Is there a gap in a qutrit chain with the moves 01 ↔ 10, 11 ↔ 21 and 12 ↔ 22?

Each site of an infinite chain has the states |0⟩, |1⟩, |2⟩, and H = Σhᵢ, where hᵢ acts on 2 consecutive sites as P₁ + P₂ + P₃ + P₄, with orthogonal projectors on
P₁: |01⟩ − |10⟩
P₂: 3|11⟩ − |21⟩
P₃: |12⟩ − 2|22⟩
P₄: |20⟩
Bound Δ, the infimum of the positive spectrum over all finite defects and domain walls between zero-energy states.

Lower bounds on the levels εₘ are rounded down.

The moves conserve the count N(1) + N(2). Up to period 3, the repeating pattern on which no term acts is 0.

On 3 sites, h₁+h₂ splits the strings on which it acts into connected classes:
001 010 100: [[1,−1,0], [−1,2,−1], [0,−1,1]]/2, eigenvalues 0, 1/2, 3/2
011 021 101 110 201 210: [[14,−3,−5,0,0,0], [−3,1,0,0,0,0], [−5,0,10,−5,0,0], [0,0,−5,14,0,−3], [0,0,0,0,15,−5], [0,0,0,−3,−5,6]]/10, characteristic polynomial 800x⁶ − 4800x⁵ + 10640x⁴ − 10560x³ + 4490x² − 660x + 9, eigenvalues 0.0151, 0.269, 0.558, 1.44, …
012 022 102: [[7,−4,−5], [−4,8,0], [−5,0,5]]/10, characteristic polynomial x(10x² − 20x + 9), eigenvalues 0, (10 − √10)/10, (10 + √10)/10
020 (and 2 more with this spectrum): 1
111 121 211 221: [[18,−3,−3,0], [−3,3,0,−4], [−3,0,10,−3], [0,−4,−3,9]]/10, characteristic polynomial 200x⁴ − 800x³ + 1000x² − 400x + 9, eigenvalues 0.0239, 0.783, 1.22, 1.98
112 122 212 222: [[11,−4,−3,0], [−4,10,0,−4], [−3,0,3,−4], [0,−4,−4,16]]/10, characteristic polynomial 25x⁴ − 100x³ + 125x² − 50x + 2, eigenvalues 0.0449, 0.704, 1.30, 1.96
120 220: [[6,−2], [−2,9]]/5, eigenvalues 1, 2

Lower bounds. Let εₘ be the least nonzero level of m consecutive terms with open ends. Terms more than 1 apart commute, so their products are ≥ 0, and ‖h‖ ≤ 1. Squaring the block and adding its translates, as Knabe did, then gives Δ ≥ (mεₘ − 1)/(m − 1), which no length below makes positive. A semidefinite program also looks for a γ for which H² − γH splits into positive m-term pieces and positive distant products, so Δ ≥ γ.
m | largest matrix | εₘ ≥ | in the class of | unknowns in the program | γ | seconds
2 | 6 | 0.0151 | 011 | 4 | fails (≈ −0.95) | 0.02
3 | 16 | 0.0181 | 0011 | 53 | fails (≈ −0.0033) | 0.07
4 | 40 | 0.0190 | 00011 | 381 | none | 0.2
5 | 120 | 0.0193 | 000011 | – | not run | 0.07
6 | 336 | 0.0195 | 0000011 | – | not run | 0.3

Upper bounds. H maps a finite defect in such patterns only to other shapes and positions of it, and any positive level among these is at least Δ (z is the Bloch phase per step, tried at ±1). A search of hundreds of defects for low levels gave this example:
- …000 1 000… only hops, in steps of 1. On it 2H = 2 − z − z⁻¹. Its rank is 0 at z = 1 but 1 at z = −1. So a band rises continuously from zero, as about 0.50 times the squared change in wave number.

Hence Δ = 0, and no block of any length could give a positive bound.